Which rows of the Q and G conditions a lower bound can do without

Example 1: the molecule C₂H₆N₂O (SMILES C=CONN), in 6-31G

The molecule C₂H₆N₂O (SMILES C=CONN, with its heavy atoms numbered from the left). Its nuclei are fixed at these points, in Å:
C1 −0.108 0.789 1.695
C2 0.229 −0.418 1.279
O 0.047 −0.95 0.043
N4 −0.588 −0.038 −0.914
N5 0.315 0.536 −1.781
H6 −0.607 1.487 1.048
H7 0.093 1.092 2.705
H8 0.723 −1.152 1.901
H9 −1.199 −0.662 −1.441
H10 0.95 −0.123 −2.236
H11 0.853 1.245 −1.292
We keep 30 electrons in 52 localized RHF/6-31G orbitals, and freeze 10 core electrons. Filled in Hartree–Fock: 1 = σ(C1–C2), 2 = π(C1–C2), 3 = σ(C1–H6), 4 = σ(C1–H7), 5 = σ(C2–O), 6 = σ(C2–H8), 7 = sp(O), 8 = p(O), 9 = σ(O–N4), 10 = sp(N4), 11 = σ(N4–N5), 12 = σ(N4–H9), 13 = sp(N5), 14 = σ(N5–H10), 15 = σ(N5–H11). Empty: 16 = σ*(C1–C2), 17 = π*(C1–C2), 18 = σ*(C1–H6), 19 = σ*(C1–H7), 20 = σ*(C2–O), 21 = σ*(C2–H8), 22 = σ*(O–N4), 23 = σ*(N4–N5), 24 = σ*(N4–H9), 25 = σ*(N5–H10), 26 = σ*(N5–H11). Outer (empty, and beyond the valence shells): 27–30 = s, px, py, pz on C1; 31–34 = s, px, py, pz on C2; 35–38 = s, px, py, pz on O; 39–42 = s, px, py, pz on N4; 43–46 = s, px, py, pz on N5; 47 = s on H6; 48 = s on H7; 49 = s on H8; 50 = s on H9; 51 = s on H10; 52 = s on H11.

H is the Hamiltonian in these orbitals, defined by its integrals rounded to doubles, and E₀ is its lowest singlet energy, in this finite basis and not the continuum. Energies are in millihartree, measured from the Hartree–Fock energy, rounded to −262.73972 hartree. Hartree–Fock means the solution that our iterations reach, which need not be the lowest. Bounds are proved, rounding errors included, and other numbers are only computed. The bounds are rounded outwards, and the windows between them come from the printed numbers, as do percentages. A solve can stop short of its optimum, usually by under 0.1 millihartree, so two solves of the same program can differ slightly.

A lower bound L comes from a semidefinite program that writes H − L as a sum of squares, plus terms that vanish at this electron number and spin. The P, Q and G conditions supply the squares O†O in which O is a sum of terms a_p a_q (P), of terms a†_p a†_q (Q), or of terms a†_p a_q and a constant (G). The dual program minimizes the energy over one- and two-electron density matrices that give the vanishing terms a zero mean and no allowed square a negative one. No real state need have these relaxed density matrices. A square's mean is a quadratic form in its coefficients, so each condition says that this form's matrix has no negative eigenvalue. To write it, we normal-order the terms with respect to Hartree–Fock, and count distinct products of spin-orbital operators as orthonormal.

An upper bound comes from a trial state, for which we try two or more choices of orbitals and starting point, suggested by a rough solve of a larger program that also has squares of cubic operators, and keep the most promising. Apart from the bound, we compute the state's second-order perturbation correction, from a random sample of its terms if there are too many to sum.

A selected-CI trial state of about 2 million determinants in localized orbitals gives E₀ ≤ −544.5, and second-order perturbation theory would lower its energy by 30.6. P, Q and G give E₀ ≥ −767.5, so the window between the bounds is 223.0 wide.

Each of P, Q and G splits into blocks by the spin of O, with a row for each of its orthonormal two-operator terms. The table describes an optimal certificate. A block's weight is the sum of its squared coefficients, its rank counts the orthogonal squares that weigh over 1 millihartree, and its slack is the mean of its squares in the trial state. A spin multiplet of squares counts once in the rank, and in full in the weight.
block | rows | rank | weight | slack
singlet P | 1378 | 630 | 27000 | 18.1
triplet P | 1326 | 474 | 53000 | 17.0
singlet Q | 1378 | 51 | 4200 | 15.1
triplet Q | 1326 | 11 | 1400 | 3.9
singlet G | 2704 | 528 | 68000 | 133.2
triplet G | 2704 | 310 | 30000 | 35.6

We now remove rows from Q and G, to make the program smaller. We sort the orbitals into classes: c = 2, 9, 17, 22 (most correlated, with an occupation in the trial state more than 0.04 from Hartree–Fock's); f = 1, 3–8, 10–15 (other filled); e = 16, 18–21, 23–52 (other empty). The rows c†e of G are the terms a†_p a_q with p in c and q in e, the rows c†e† of Q are the terms a†_p a†_q, and ∗ is any orbital. Each round tries several removals, solves each roughly to find its loss, and keeps the one that loses least per row. We then solve that one accurately, so its bound can differ a little from what the loss suggests. Before solving, we find the rows' weight in the present certificate, and their deletion cost: the mean that the squares would have at the relaxed density matrices, where they now vanish, if we just deleted those terms.

A round's candidates are all such sets of rows, each within one block, that hold over 3.5% of the rows left in Q and G, counting as one any that would remove the same pairs of orbitals from the same block. With P, Q and G alone, we pass over any candidate that has 30% or more of the weight that Q and G began with. If we have more than eight to choose from, we try the four with the lowest value of (deletion cost + 0.01 × weight + 0.3)/rows^1.5, and four others at random. We leave out of the tables any whose solve doesn't converge. We stop after 11 rounds, or sooner if our losses reach half the window of P, Q and G, or if a round has fewer than four removals to compare.

Round 1, with 8112 rows of Q and G. We try 8 of the 26 candidates.
removal | rows | weight | deletion cost
(a) f†e† from singlet Q | 455 | 94 | 1.4
(b) e†e† from triplet Q | 595 | 0.1 | 0.12
(c) e†∗† from triplet Q | 1190 | 900 | 1.8
(d) ∗†∗† from triplet Q | 1326 | 1400 | 0.00
(e) e†e from singlet G | 1225 | 16000 | 195
(f) e†f from triplet G | 455 | 70 | 68.5
(g) e†∗ from triplet G | 1820 | 7000 | 85.1
(h) ∗†f from triplet G | 676 | 3500 | 87.7
Losses (here and below, from the unrounded bounds), smallest first: (b) 0.11, (c) 2.7, (d) 2.9, (a) 3.8, (f) 33.0, (h) 94.1, (g) 102, (e) 21300.
We remove (b), which leaves E₀ ≥ −767.6, a window of 223.1.

Round 2, with 7517 rows of Q and G. We try 8 of the 25 candidates.
removal | rows | weight | deletion cost
(a) f†e† from singlet Q | 455 | 95 | 1.4
(b) ∗†∗† from singlet Q | 1378 | 4200 | 0.00
(c) f†e† from triplet Q | 455 | 810 | 1.3
(d) e†∗† from triplet Q | 595 | 850 | 1.6
(e) ∗†∗† from triplet Q | 731 | 1400 | 0.00
(f) e†e from triplet G | 1225 | 6900 | 13.6
(g) e†∗ from triplet G | 1820 | 7000 | 85.2
(h) ∗†f from triplet G | 676 | 3500 | 87.8
Losses, smallest first: (c) 2.3, (d) 2.6, (e) 2.8, (a) 3.8, (f) 26.3, (b) 31.3, (h) 95.3, (g) 103.
We remove (e), which leaves E₀ ≥ −770.4, a window of 225.9.

Round 3, with 6786 rows of Q and G. We try 8 of the 21 candidates.
removal | rows | weight | deletion cost
(a) f†e† from singlet Q | 455 | 120 | 1.7
(b) e†∗† from singlet Q | 1225 | 190 | 56.1
(c) ∗†∗† from singlet Q | 1378 | 4500 | 0.00
(d) f†∗ from triplet G | 676 | 20000 | 90.7
(e) e†f from triplet G | 455 | 70 | 68.4
(f) e†e from triplet G | 1225 | 7300 | 15.2
(g) ∗†e from triplet G | 1820 | 26000 | 91.8
(h) ∗†∗ from triplet G | 2704 | 31000 | 0.00
Losses, smallest first: (a) 4.3, (b) 28.4, (e) 32.0, (f) 34.1, (c) 34.3, (g) 129, (d) 161, (h) 224.
We remove (a), which leaves E₀ ≥ −774.7, a window of 230.2.

Round 4, with 6331 rows of Q and G. We try 8 of the 19 candidates.
removal | rows | weight | deletion cost
(a) e†e† from singlet Q | 630 | 44 | 42.9
(b) e†∗† from singlet Q | 770 | 63 | 50.4
(c) ∗†∗† from singlet Q | 923 | 3800 | 0.00
(d) e†f from singlet G | 455 | 380 | 378
(e) e†e from triplet G | 1225 | 7700 | 15.6
(f) e†∗ from triplet G | 1820 | 7800 | 88.0
(g) ∗†f from triplet G | 676 | 3900 | 92.9
(h) ∗†e from triplet G | 1820 | 27000 | 95.1
Losses, smallest first: (a) 22.1, (b) 24.2, (c) 30.1, (e) 36.4, (f) 121, (h) 155, (g) 161, (d) 2230.
We remove (e), which leaves E₀ ≥ −811.1, a window of 266.6.

Round 5, with 5106 rows of Q and G. We try 8 of the 23 candidates.
removal | rows | weight | deletion cost
(a) c†∗† from singlet Q | 202 | 790 | 12.7
(b) e†e† from singlet Q | 630 | 53 | 51.9
(c) e†∗† from singlet Q | 770 | 80 | 62.3
(d) ∗†∗† from singlet Q | 923 | 4300 | 0.00
(e) c†∗ from singlet G | 208 | 8100 | 123
(f) f†e from singlet G | 455 | 30000 | 384
(g) e†∗ from triplet G | 595 | 130 | 98.9
(h) ∗†∗ from triplet G | 1479 | 31000 | 0.00
Losses, smallest first: (a) 24.3, (b) 33.8, (c) 36.2, (d) 42.3, (g) 84.2, (h) 217, (f) 3790, (e) 6330.
We remove (d), which leaves E₀ ≥ −853.4, a window of 308.9.

Round 6, with 4183 rows of Q and G. We try 8 of the 21 candidates.
removal | rows | weight | deletion cost
(a) e†f from singlet G | 455 | 420 | 416
(b) e†e from singlet G | 1225 | 15000 | 206
(c) e†∗ from singlet G | 1820 | 15000 | 671
(d) c†∗ from triplet G | 208 | 5100 | 27.8
(e) f†f from triplet G | 169 | 2400 | 8.4
(f) f†∗ from triplet G | 676 | 29000 | 151
(g) e†∗ from triplet G | 595 | 190 | 142
(h) ∗†f from triplet G | 676 | 2800 | 152
Losses, smallest first: (e) 67.6, (d) 94.4, (g) 177, (h) 227, (f) 264, (a) 2390, (b) 41700, (c) 41900.
We remove (g), which leaves E₀ ≥ −1029.9, a window of 485.4.

In all, removing 56% of the rows of Q and G has taken the window from 223.0 to 485.4.

Example 2: the molecule C₂H₅NO₂ (SMILES OON1CC1), in 6-31G

The definitions and methods carry over from above, with every symbol now referring to this example.

The molecule C₂H₅NO₂ (SMILES OON1CC1, with its heavy atoms numbered from the left). Its nuclei are fixed at these points, in Å:
O1 −0.595 1.593 0
O2 0.727 0.9 0
N 0.673 −0.422 0
C4 −0.293 −1.182 0.744
C5 −0.293 −1.182 −0.744
H6 −0.306 2.51 0
H7 −1.081 −0.637 1.247
H8 0.108 −2.025 1.287
H9 0.108 −2.025 −1.287
H10 −1.081 −0.637 −1.247
We keep 30 electrons in 50 localized RHF/6-31G orbitals, and freeze 10 core electrons. Filled in Hartree–Fock: 1 = sp(O1), 2 = pz(O1), 3 = σ(O1–O2), 4 = σ(O1–H6), 5 = sp(O2), 6 = pz(O2), 7 = σ(O2–N), 8 = sp(N), 9 = σ(N–C4), 10 = σ(N–C5), 11 = σ(C4–C5), 12 = σ(C4–H7), 13 = σ(C4–H8), 14 = σ(C5–H9), 15 = σ(C5–H10). Empty: 16 = σ*(O1–O2), 17 = σ*(O1–H6), 18 = σ*(O2–N), 19 = σ*(N–C4), 20 = σ*(N–C5), 21 = σ*(C4–C5), 22 = σ*(C4–H7), 23 = σ*(C4–H8), 24 = σ*(C5–H9), 25 = σ*(C5–H10). Outer (empty, and beyond the valence shells): 26–29 = s, px, py, pz on O1; 30–33 = s, px, py, pz on O2; 34–37 = s, px, py, pz on N; 38–41 = s, px, py, pz on C4; 42–45 = s, px, py, pz on C5; 46 = s on H6; 47 = s on H7; 48 = s on H8; 49 = s on H9; 50 = s on H10.

Energies are in millihartree, measured from the Hartree–Fock energy, rounded to −282.45677 hartree.

A selected-CI trial state of about 1.9 million determinants in localized orbitals gives E₀ ≤ −563.4, and second-order perturbation theory would lower its energy by 21.3. P, Q and G give E₀ ≥ −794.3, so the window between the bounds is 230.9 wide.

The table describes an optimal certificate.
block | rows | rank | weight | slack
singlet P | 1275 | 570 | 24000 | 17.8
triplet P | 1225 | 424 | 52000 | 17.7
singlet Q | 1275 | 56 | 4500 | 16.5
triplet Q | 1225 | 13 | 1600 | 4.8
singlet G | 2500 | 515 | 68000 | 137.4
triplet G | 2500 | 305 | 28000 | 36.7

We now remove rows from Q and G, to make the program smaller. We sort the orbitals into classes: n = 1, 2, 5, 6, 8 (filled, on one atom); f = 3, 4, 7, 9–15 (other filled); e = 16–25 (empty valence); o = 26–50 (outer). The rows n†o of G are the terms a†_p a_q with p in n and q in o, the rows n†o† of Q are the terms a†_p a†_q, and ∗ is any orbital.

Round 1, with 7500 rows of Q and G. We try 8 of the 26 candidates.
removal | rows | weight | deletion cost
(a) o†∗† from singlet Q | 950 | 70 | 21.4
(b) e†∗† from triplet Q | 445 | 1500 | 1.9
(c) o†o† from triplet Q | 300 | 0.0 | 0.02
(d) o†∗† from triplet Q | 925 | 130 | 1.9
(e) ∗†∗† from triplet Q | 1225 | 1600 | 0.00
(f) o†∗ from singlet G | 1250 | 8300 | 264
(g) e†∗ from triplet G | 500 | 4800 | 73.6
(h) o†o from triplet G | 625 | 2700 | 4.4
Losses (here and below, from the unrounded bounds), smallest first: (c) 0.02, (d) 1.8, (b) 4.1, (e) 4.1, (h) 9.0, (a) 19.4, (g) 80.5, (f) 12300.
We remove (c), which leaves E₀ ≥ −794.3, a window of 230.9.

Round 2, with 7200 rows of Q and G. We try 8 of the 25 candidates.
removal | rows | weight | deletion cost
(a) o†∗† from singlet Q | 950 | 70 | 21.4
(b) ∗†∗† from singlet Q | 1275 | 4500 | 0.00
(c) f†∗† from triplet Q | 445 | 1300 | 3.9
(d) o†∗† from triplet Q | 625 | 130 | 1.9
(e) ∗†∗† from triplet Q | 925 | 1600 | 0.00
(f) o†o from singlet G | 625 | 7600 | 50.3
(g) o†o from triplet G | 625 | 2700 | 4.4
(h) ∗†∗ from triplet G | 2500 | 28000 | 0.00
Losses, smallest first: (d) 1.8, (c) 4.1, (e) 4.1, (g) 9.1, (a) 19.4, (b) 40.8, (h) 165, (f) 10900.
We remove (d), which leaves E₀ ≥ −796.1, a window of 232.7.

Round 3, with 6575 rows of Q and G. We try 8 of the 37 candidates.
removal | rows | weight | deletion cost
(a) f†o† from singlet Q | 250 | 21 | 0.56
(b) o†∗† from singlet Q | 950 | 75 | 21.8
(c) ∗†∗† from singlet Q | 1275 | 4600 | 0.00
(d) o†∗ from singlet G | 1250 | 8400 | 264
(e) ∗†e from singlet G | 500 | 16000 | 417
(f) n†∗ from triplet G | 250 | 5300 | 29.1
(g) o†e from triplet G | 250 | 160 | 3.6
(h) ∗†n from triplet G | 250 | 1100 | 27.7
Losses, smallest first: (a) 0.97, (g) 3.6, (b) 19.8, (h) 39.5, (c) 41.9, (f) 45.1, (d) 12400, (e) 12500.
We remove (a), which leaves E₀ ≥ −797.1, a window of 233.7.

Round 4, with 6325 rows of Q and G. We try 8 of the 35 candidates.
removal | rows | weight | deletion cost
(a) o†∗† from singlet Q | 700 | 54 | 20.7
(b) ∗†∗† from singlet Q | 1025 | 4400 | 0.00
(c) f†o from singlet G | 250 | 19000 | 57.8
(d) o†e from singlet G | 250 | 480 | 15.4
(e) o†e from triplet G | 250 | 160 | 3.6
(f) o†∗ from triplet G | 1250 | 3000 | 34.6
(g) ∗†n from triplet G | 250 | 1100 | 28.1
(h) ∗†o from triplet G | 1250 | 21000 | 43.8
Losses, smallest first: (e) 3.6, (a) 18.9, (g) 40.2, (b) 40.9, (f) 54.3, (h) 90.3, (d) 94.0, (c) 600.
We remove (e), which leaves E₀ ≥ −800.7, a window of 237.3.

Round 5, with 6075 rows of Q and G. We try 8 of the 34 candidates.
removal | rows | weight | deletion cost
(a) o†∗† from singlet Q | 700 | 55 | 21.5
(b) ∗†∗† from singlet Q | 1025 | 4500 | 0.00
(c) ∗†∗† from triplet Q | 300 | 920 | 0.00
(d) o†f from singlet G | 250 | 96 | 93.4
(e) o†∗ from singlet G | 1250 | 8300 | 266
(f) ∗†f from singlet G | 500 | 7100 | 578
(g) f†∗ from triplet G | 500 | 16000 | 91.1
(h) o†∗ from triplet G | 1000 | 2800 | 32.0
Losses, smallest first: (c) 2.4, (a) 19.9, (b) 42.4, (h) 50.6, (g) 118, (d) 336, (e) 13200, (f) 13300.
We remove (c), which leaves E₀ ≥ −803.1, a window of 239.7.

Round 6, with 5775 rows of Q and G. We try 8 of the 34 candidates.
removal | rows | weight | deletion cost
(a) e†o† from singlet Q | 250 | 8.4 | 8.0
(b) o†∗† from singlet Q | 700 | 58 | 21.9
(c) ∗†∗† from singlet Q | 1025 | 4800 | 0.00
(d) n†∗ from triplet G | 250 | 5200 | 29.8
(e) f†o from triplet G | 250 | 9800 | 16.2
(f) e†o from triplet G | 250 | 3200 | 7.3
(g) o†∗ from triplet G | 1000 | 3000 | 32.0
(h) ∗†n from triplet G | 250 | 1200 | 28.9
Losses, smallest first: (a) 9.6, (f) 12.8, (e) 19.5, (b) 20.6, (h) 45.2, (c) 50.4, (g) 51.1, (d) 53.0.
We remove (b), which leaves E₀ ≥ −823.7, a window of 260.3.

Round 7, with 5075 rows of Q and G. We try 8 of the 30 candidates.
removal | rows | weight | deletion cost
(a) e†∗† from singlet Q | 205 | 200 | 32.3
(b) ∗†∗† from singlet Q | 325 | 1900 | 0.00
(c) o†o from singlet G | 625 | 8500 | 58.4
(d) ∗†f from singlet G | 500 | 8000 | 605
(e) f†∗ from triplet G | 500 | 17000 | 104
(f) o†f from triplet G | 250 | 18 | 17.6
(g) o†o from triplet G | 625 | 3400 | 5.7
(h) o†∗ from triplet G | 1000 | 3400 | 41.2
Losses, smallest first: (g) 14.1, (f) 15.0, (a) 24.4, (b) 29.8, (h) 76.3, (e) 167, (c) 11900, (d) 16600.
We remove (g), which leaves E₀ ≥ −837.8, a window of 274.4.

Round 8, with 4450 rows of Q and G. We try 8 of the 29 candidates.
removal | rows | weight | deletion cost
(a) f†∗† from singlet Q | 205 | 1100 | 20.0
(b) ∗†∗† from singlet Q | 325 | 1800 | 0.00
(c) o†f from singlet G | 250 | 100 | 99.0
(d) o†e from singlet G | 250 | 530 | 19.4
(e) ∗†n from singlet G | 250 | 3800 | 267
(f) e†∗ from triplet G | 500 | 4100 | 92.9
(g) o†f from triplet G | 250 | 23 | 21.9
(h) o†∗ from triplet G | 375 | 46 | 44.5
Losses, smallest first: (a) 15.6, (b) 29.7, (g) 30.5, (h) 62.2, (d) 113, (f) 130, (c) 360, (e) 7130.
We remove (a), which leaves E₀ ≥ −853.4, a window of 290.0.

Round 9, with 4245 rows of Q and G. We try 8 of the 26 candidates.
removal | rows | weight | deletion cost
(a) f†o from singlet G | 250 | 17000 | 61.1
(b) o†f from singlet G | 250 | 99 | 96.3
(c) o†e from singlet G | 250 | 500 | 19.5
(d) o†o from singlet G | 625 | 6800 | 47.0
(e) n†∗ from triplet G | 250 | 7100 | 43.6
(f) o†f from triplet G | 250 | 22 | 21.7
(g) o†∗ from triplet G | 375 | 46 | 44.2
(h) ∗†f from triplet G | 500 | 2700 | 113
Losses, smallest first: (f) 31.1, (g) 62.7, (e) 89.9, (c) 114, (h) 170, (b) 355, (a) 663, (d) 15200.
We remove (f), which leaves E₀ ≥ −884.5, a window of 321.1.

Round 10, with 3995 rows of Q and G. We try 8 of the 24 candidates.
removal | rows | weight | deletion cost
(a) e†∗ from singlet G | 500 | 12000 | 593
(b) o†e from singlet G | 250 | 590 | 20.6
(c) o†o from singlet G | 625 | 6200 | 45.1
(d) o†∗ from singlet G | 1250 | 7100 | 300
(e) n†∗ from triplet G | 250 | 6000 | 40.0
(f) ∗†n from triplet G | 250 | 1000 | 46.1
(g) ∗†e from triplet G | 250 | 6100 | 80.5
(h) ∗†∗ from triplet G | 1375 | 27000 | 0.00
Losses, smallest first: (f) 72.2, (e) 83.6, (b) 110, (g) 184, (h) 277, (c) 17400, (a) 19300, (d) 22000.
We remove (h), which leaves E₀ ≥ −1161.5, a window of 598.1.

In all, removing 65% of the rows of Q and G has taken the window from 230.9 to 598.1.

Example 3: oxamide with its O6–C4–N5–H9 dihedral at 30°, in 6-31G

The definitions and methods carry over from above, with every symbol now referring to this example.

Oxamide (C₂H₄N₂O₂, SMILES NC(=O)C(N)=O, with its heavy atoms numbered from the left), turned about its C4–N5 bond so that the dihedral O6–C4–N5–H9 is 30° (from 0°). Its nuclei are fixed at these points, in Å:
N1 0.004 −0.795 −1.584
C2 0.007 0.236 −0.733
O3 0.02 1.415 −1.026
C4 −0.007 −0.236 0.733
N5 −0.003 0.795 1.584
O6 −0.019 −1.415 1.026
H7 −0.007 −1.724 −1.191
H8 0.012 −0.657 −2.581
H9 0.418 0.726 2.495
H10 −0.441 1.651 1.28
We keep 34 electrons in 56 localized RHF/6-31G orbitals, and freeze 12 core electrons. Filled in Hartree–Fock: 1 = p(N1), 2 = σ(N1–C2), 3 = σ(N1–H7), 4 = σ(N1–H8), 5 = σ(C2–O3), 6 = π(C2–O3), 7 = σ(C2–C4), 8 = sp(O3), 9 = p(O3), 10 = σ(C4–N5), 11 = σ(C4–O6), 12 = π(C4–O6), 13 = p(N5), 14 = σ(N5–H9), 15 = σ(N5–H10), 16 = sp(O6), 17 = p(O6). Empty: 18 = σ*(N1–C2), 19 = π*(N1–C2–O3), 20 = σ*(N1–H7), 21 = σ*(N1–H8), 22 = σ*(C2–O3), 23 = σ*(C2–C4), 24 = σ*(C4–N5), 25 = σ*(C4–O6), 26 = π*(C4–O6), 27 = σ*(N5–H9), 28 = σ*(N5–H10). Outer (empty, and beyond the valence shells): 29–32 = s, px, py, pz on N1; 33–36 = s, px, py, pz on C2; 37–40 = s, px, py, pz on O3; 41–44 = s, px, py, pz on C4; 45–48 = s, px, py, pz on N5; 49–52 = s, px, py, pz on O6; 53 = s on H7; 54 = s on H8; 55 = s on H9; 56 = s on H10.

Energies are in millihartree, measured from the Hartree–Fock energy, rounded to −336.56166 hartree.

A selected-CI trial state of about 500,000 determinants in localized orbitals gives E₀ ≤ −616.8, and second-order perturbation theory would lower its energy by 55.9. P, Q and G give E₀ ≥ −902.9, so the window between the bounds is 286.1 wide.

The table describes an optimal certificate.
block | rows | rank | weight | slack
singlet P | 1596 | 687 | 28000 | 21.8
triplet P | 1540 | 510 | 58000 | 20.3
singlet Q | 1596 | 63 | 5400 | 19.8
triplet Q | 1540 | 18 | 1500 | 4.1
singlet G | 3136 | 632 | 82000 | 178.3
triplet G | 3136 | 370 | 33000 | 41.6

We now remove rows from Q and G, to make the program smaller. We sort the orbitals into classes: c = 6, 12, 19, 26 (most correlated, with an occupation in the trial state more than 0.04 from Hartree–Fock's); f = 1–5, 7–11, 13–17 (other filled); e = 18, 20–25, 27–56 (other empty). The rows c†e of G are the terms a†_p a_q with p in c and q in e, the rows c†e† of Q are the terms a†_p a†_q, and ∗ is any orbital.

Round 1, with 9408 rows of Q and G. We try 8 of the 26 candidates.
removal | rows | weight | deletion cost
(a) f†e† from singlet Q | 555 | 120 | 2.0
(b) e†e† from triplet Q | 666 | 0.2 | 0.17
(c) e†∗† from triplet Q | 1369 | 990 | 2.4
(d) ∗†∗† from triplet Q | 1540 | 1500 | 0.00
(e) e†f from singlet G | 555 | 460 | 465
(f) e†e from singlet G | 1369 | 20000 | 205
(g) f†∗ from triplet G | 840 | 22000 | 93.5
(h) ∗†f from triplet G | 840 | 4200 | 96.3
Losses (here and below, from the unrounded bounds), smallest first: (b) 0.15, (c) 2.0, (d) 2.1, (a) 6.4, (h) 108, (g) 129, (e) 2980, (f) 28100.
We remove (b), which leaves E₀ ≥ −903.0, a window of 286.2.

Round 2, with 8742 rows of Q and G. We try 8 of the 25 candidates.
removal | rows | weight | deletion cost
(a) f†e† from singlet Q | 555 | 120 | 2.0
(b) e†e† from singlet Q | 703 | 49 | 47.9
(c) f†e† from triplet Q | 555 | 860 | 1.8
(d) f†∗† from triplet Q | 720 | 1100 | 2.1
(e) e†∗† from triplet Q | 703 | 890 | 2.3
(f) ∗†∗† from triplet Q | 874 | 1300 | 0.00
(g) e†e from singlet G | 1369 | 20000 | 202
(h) ∗†f from triplet G | 840 | 4300 | 96.5
Losses, smallest first: (c) 1.8, (f) 1.9, (d) 1.9, (e) 1.9, (a) 6.4, (b) 26.8, (h) 110, (g) 28100.
We remove (f), which leaves E₀ ≥ −904.9, a window of 288.1.

Round 3, with 7868 rows of Q and G. We try 8 of the 21 candidates.
removal | rows | weight | deletion cost
(a) f†e† from singlet Q | 555 | 140 | 2.2
(b) f†∗† from singlet Q | 735 | 5300 | 61.3
(c) e†∗† from singlet Q | 1406 | 210 | 61.7
(d) ∗†∗† from singlet Q | 1596 | 5600 | 0.00
(e) ∗†f from singlet G | 840 | 11000 | 756
(f) f†e from triplet G | 555 | 17000 | 72.2
(g) f†∗ from triplet G | 840 | 23000 | 96.0
(h) e†∗ from triplet G | 2072 | 8800 | 94.2
Losses, smallest first: (a) 7.2, (c) 32.9, (f) 39.6, (b) 42.9, (d) 44.6, (h) 130, (g) 195, (e) 28900.
We remove (a), which leaves E₀ ≥ −912.0, a window of 295.2.

Round 4, with 7313 rows of Q and G. We try 8 of the 19 candidates.
removal | rows | weight | deletion cost
(a) e†∗† from singlet Q | 851 | 63 | 52.4
(b) ∗†∗† from singlet Q | 1041 | 4500 | 0.00
(c) e†f from singlet G | 555 | 470 | 468
(d) e†f from triplet G | 555 | 77 | 74.9
(e) e†e from triplet G | 1369 | 9300 | 19.8
(f) e†∗ from triplet G | 2072 | 9400 | 98.3
(g) ∗†f from triplet G | 840 | 4700 | 105
(h) ∗†∗ from triplet G | 3136 | 36000 | 0.00
Losses, smallest first: (a) 25.7, (b) 37.5, (d) 39.1, (e) 44.7, (f) 146, (g) 203, (h) 316, (c) 3020.
We remove (a), which leaves E₀ ≥ −937.7, a window of 320.9.

Round 5, with 6462 rows of Q and G. We try 8 of the 16 candidates.
removal | rows | weight | deletion cost
(a) e†f from singlet G | 555 | 480 | 482
(b) ∗†f from singlet G | 840 | 13000 | 817
(c) f†e from triplet G | 555 | 22000 | 97.6
(d) e†f from triplet G | 555 | 100 | 96.4
(e) e†e from triplet G | 1369 | 11000 | 22.8
(f) e†∗ from triplet G | 2072 | 11000 | 124
(g) ∗†f from triplet G | 840 | 3500 | 130
(h) ∗†e from triplet G | 2072 | 36000 | 130
Losses, smallest first: (e) 57.7, (d) 60.3, (c) 75.6, (g) 206, (f) 265, (h) 326, (a) 3030, (b) 33900.
We remove (e), which leaves E₀ ≥ −995.5, a window of 378.7.

Round 6, with 5093 rows of Q and G. We try 8 of the 23 candidates.
removal | rows | weight | deletion cost
(a) f†∗† from singlet Q | 180 | 510 | 3.3
(b) ∗†∗† from singlet Q | 190 | 670 | 0.00
(c) c†∗ from singlet G | 224 | 8200 | 174
(d) f†f from singlet G | 225 | 12000 | 240
(e) e†e from singlet G | 1369 | 17000 | 220
(f) f†f from triplet G | 225 | 3000 | 9.8
(g) e†f from triplet G | 555 | 140 | 140
(h) ∗†f from triplet G | 840 | 3200 | 165
Losses, smallest first: (a) 11.5, (b) 12.4, (f) 85.7, (g) 189, (h) 261, (c) 8210, (d) 32000, (e) 54900.
We remove (a), which leaves E₀ ≥ −1007.0, a window of 390.2.

Round 7, with 4913 rows of Q and G. We try 8 of the 21 candidates.
removal | rows | weight | deletion cost
(a) e†e from singlet G | 1369 | 17000 | 224
(b) e†∗ from singlet G | 2072 | 18000 | 799
(c) ∗†c from singlet G | 224 | 4800 | 171
(d) f†f from triplet G | 225 | 3200 | 8.7
(e) f†∗ from triplet G | 840 | 35000 | 165
(f) e†∗ from triplet G | 703 | 200 | 156
(g) ∗†f from triplet G | 840 | 3500 | 169
(h) ∗†e from triplet G | 703 | 34000 | 160
Losses, smallest first: (d) 94.4, (f) 212, (h) 275, (g) 277, (e) 322, (c) 10000, (a) 54900, (b) 55100.
We remove (f), which leaves E₀ ≥ −1218.8, a window of 602.0.

In all, removing 55% of the rows of Q and G has taken the window from 286.1 to 602.0.